13 electrons with spin and two valleys in a two-dimensional parabolic dot

N = 13 electrons with spin and two valleys have H = Σ½(pᵢ² + rᵢ²) + ΣV(rᵢⱼ) on ℝ², in oscillator units, with V = 1/r for each of 78 pair distances r. E is the ground-state energy.

Bounds are rounded outwards (lower ones down, upper ones up), and the constants in the tangent bound in the safe direction. Gaps come from the printed numbers.

Filling shells gives 4 × 1 + 8 × 2 + 1 × 3 = 23 for V = 0, of which 22 is internal. Keeping fractions x of the internal kinetic energy and y of the trap leaves 22√(xy).

Tangent: convexity in r² gives 1/r ≥ 3/(2 × 2.65) − r²/(2 × 2.65³). Over 78 pairs that uses 13 × 1/2.65³ ≤ 0.69857 of the trap, so E ≥ 1 + 22√0.30143 + 117/2.65, at least 57.22.

Pairs: give them 0.9 of the kinetic energy and 0.98 of the trap, as 1.8p²/13 + 0.98r²/26 + 1/r each. Its levels are certified to be at least 0.7571 if even and 0.7837 if odd, and the Young diagram [4³,1] allows the most even pairs, (78 + 3)/2 = 40.5. So E ≥ 1 + 22√(0.1 × 0.02) + 40.5 × 0.7571 + 37.5 × 0.7837 ≥ 62.03. Giving them everything, as Hall and Post do, yields 62.13, which is better.

Onsager: centre a countercharge 13 on the centre of mass, ρ = 0, with surface density ∝ √(3.5² − ρ²). In the plane its potential is at least 9.75π(1 − ρ²/24.5)/3.5, and its self-energy is 50.7π/3.5. Spreading each electron on a sphere of radius 3.5/√39 costs at most √39/3.5. As field energy is positive, ΣV + 0.71441 × ½Σρᵢ² ≥ 1 × (68.262 − 23.196) up to rounding, so E ≥ 1 + 22√0.28559 + 45.066, at least 57.82.

From above, average the C(12, 1) determinants of least quanta at internal frequency Ω. By relative quanta q, with 1/r in units of √(πΩ/2):
q | pairs | ⟨1/r⟩ | product
0 | 117/4 | 1 | 29.250
1 | 35 | 1/2 | 17.500
2 | 45/4 | 1/2 | 5.625
3 | 5/2 | 3/8 | 0.938
The sum is 53.313, so the energy is 1 + 11(Ω + 1/Ω) + 66.818√Ω, and Ω = 0.42 gives E ≤ 75.12.

Relative to the shift 75.12 − 23, the gaps are 34% for the tangent, 25% for pairs and 33% for Onsager, so 62.13 ≤ E ≤ 75.12.

For other N:
N | free | tangent point | tangent bound | radius | Onsager | Ω | upper
6 | 8 | 2.15 | 15.87 | 2.95 | 14.31 | 0.49 | 20.53
12 | 20 | 2.55 | 49.81 | 3.4 | 49.76 | 0.42 | 65.38
14 | 26 | 2.7 | 64.98 | 3.55 | 66.30 | 0.42 | 85.29
26 | 64 | 3.25 | 182.03 | 4.25 | 200.14 | 0.38 | 240.98